A ring of 25 squares around 1/6 of a flux quantum

· A B C · ·
D E F G H ·
I J ○ K L ·
M ○ ○ N O P
Q R ○ S T ·
U V W X Y ·

A flux f = 1/6 threads the hole ○, and the lettered unit squares are field-free, with Neumann walls. Bound the lowest eigenvalue λ₁ of the continuum magnetic Laplacian.

Bounds, including those on the difference between two levels, are rounded outwards (lower ones down, upper ones up). Gaps and that difference come from the printed bounds.

For an upper bound, let ψ have constant modulus, and let its phase change only across the strips from the hole to the outside: M and W of length 1; BF, IJ, KL, QR, RV and ST of length 2; AEJ and NOP of length 3. They cross at right angles in J and R, and add like resistors, to Σ1/length = 17/3, so λ₁ ≤ (π/3)²/(25×17/3) ≤ 0.00775.

From below, split ψ into its means on the squares and a remainder, which costs at least π². That gives 1/λ₁ ≤ 1/a + 1/π², where a is the lowest level of the squares' graph Laplacian, with the phase π/3 on VW. Less 0.00449, that matrix has these Gaussian pivots:

square | neighbours | diagonal | pivot
A | B E | 1.99551 | 1.996
B | A C F | 2.99551 | 2.494
C | B G | 1.99551 | 1.595
D | E I | 1.99551 | 1.996
E | A D F J | 3.99551 | 2.867
F | B E G | 2.99551 | 1.948
G | C F H K | 3.99551 | 2.487
H | G L | 1.99551 | 1.593
I | D J M | 2.99551 | 2.368
J | E I | 1.99551 | 0.829
K | G L N | 2.99551 | 2.433
L | H K O | 2.99551 | 1.678
M | I Q | 1.99551 | 1.205
N | K O S | 2.99551 | 2.406
O | L N P T | 3.99551 | 2.661
P | O | 0.99551 | 0.620
Q | M R U | 2.99551 | 2.148
R | Q V | 1.99551 | 1.530
S | N T X | 2.99551 | 2.392
T | O S Y | 2.99551 | 1.639
U | Q V | 1.99551 | 1.383
V | R U W | 2.99551 | 1.105
W | V X | 1.99551 | 1.090
X | S W Y | 2.99551 | 1.395
Y | T X | 1.99551 | 4.3×10⁻⁵

All 25 are positive, so a > 0.00449 and λ₁ ≥ 0.00448. On Crouzeix–Raviart triangles of diameter h:

h | edges | Liu's bound | linear Ritz | gap/Ritz | time
1 | 167 | 0.00486 | 0.00596 | 18% | 20 ms
1/2 | 634 | 0.00512 | 0.00556 | 7.9% | 40 ms
1/4 | 2468 | 0.00524 | 0.00542 | 3.3% | 60 ms
1/8 | 9736 | 0.005291 | 0.005360 | 1.3% | 0.3 s

Given Liu's bound on a higher level, Lehmann–Goerisch with quartic elements encloses two.

f | graph bound | given | λ₁ | λ₂ | strips' bound
1/12 | 0.00111 | λ₃ ≥ 0.219 | 0.001337 to 0.001338 | 0.1639 to 0.1640 | π²/5100 ≤ 0.00194
1/6 | 0.00448 | λ₃ ≥ 0.249 | 0.005324 to 0.005326 | 0.1377 to 0.1378 | π²/1275 ≤ 0.00775
1/4 | 0.00997 | λ₃ ≥ 0.278 | 0.01186 to 0.01187 | 0.1135 to 0.1136 | 3π²/1700 ≤ 0.0175
1/3 | 0.0172 | λ₃ ≥ 0.305 | 0.02066 to 0.02067 | 0.09206 to 0.09207 | 4π²/1275 ≤ 0.0310
5/12 | 0.0256 | λ₃ ≥ 0.325 | 0.03070 to 0.03072 | 0.07434 to 0.07435 | π²/204 ≤ 0.0484
1/2 | 0.0305 | λ₃ ≥ 0.333 | 0.03681 to 0.03682 | 0.06566 to 0.06568 | 3π²/425 ≤ 0.0697

At f = 1/2 they avoid crossing by 0.0288 to 0.0289, and the lower quartic state has these probabilities, in percent and uncertified (rounding makes the sum 99.9%):

   ·  5.1  5.7  6.2    ·    ·
 3.6  4.4  5.5  6.3  6.6    ·
 2.5  3.3    ○  6.2  6.4    ·
 0.8    ○    ○  5.7  6.0  6.3
<0.1 <0.1    ○  4.6  5.1    ·
<0.1  0.3  1.5  3.4  4.4    ·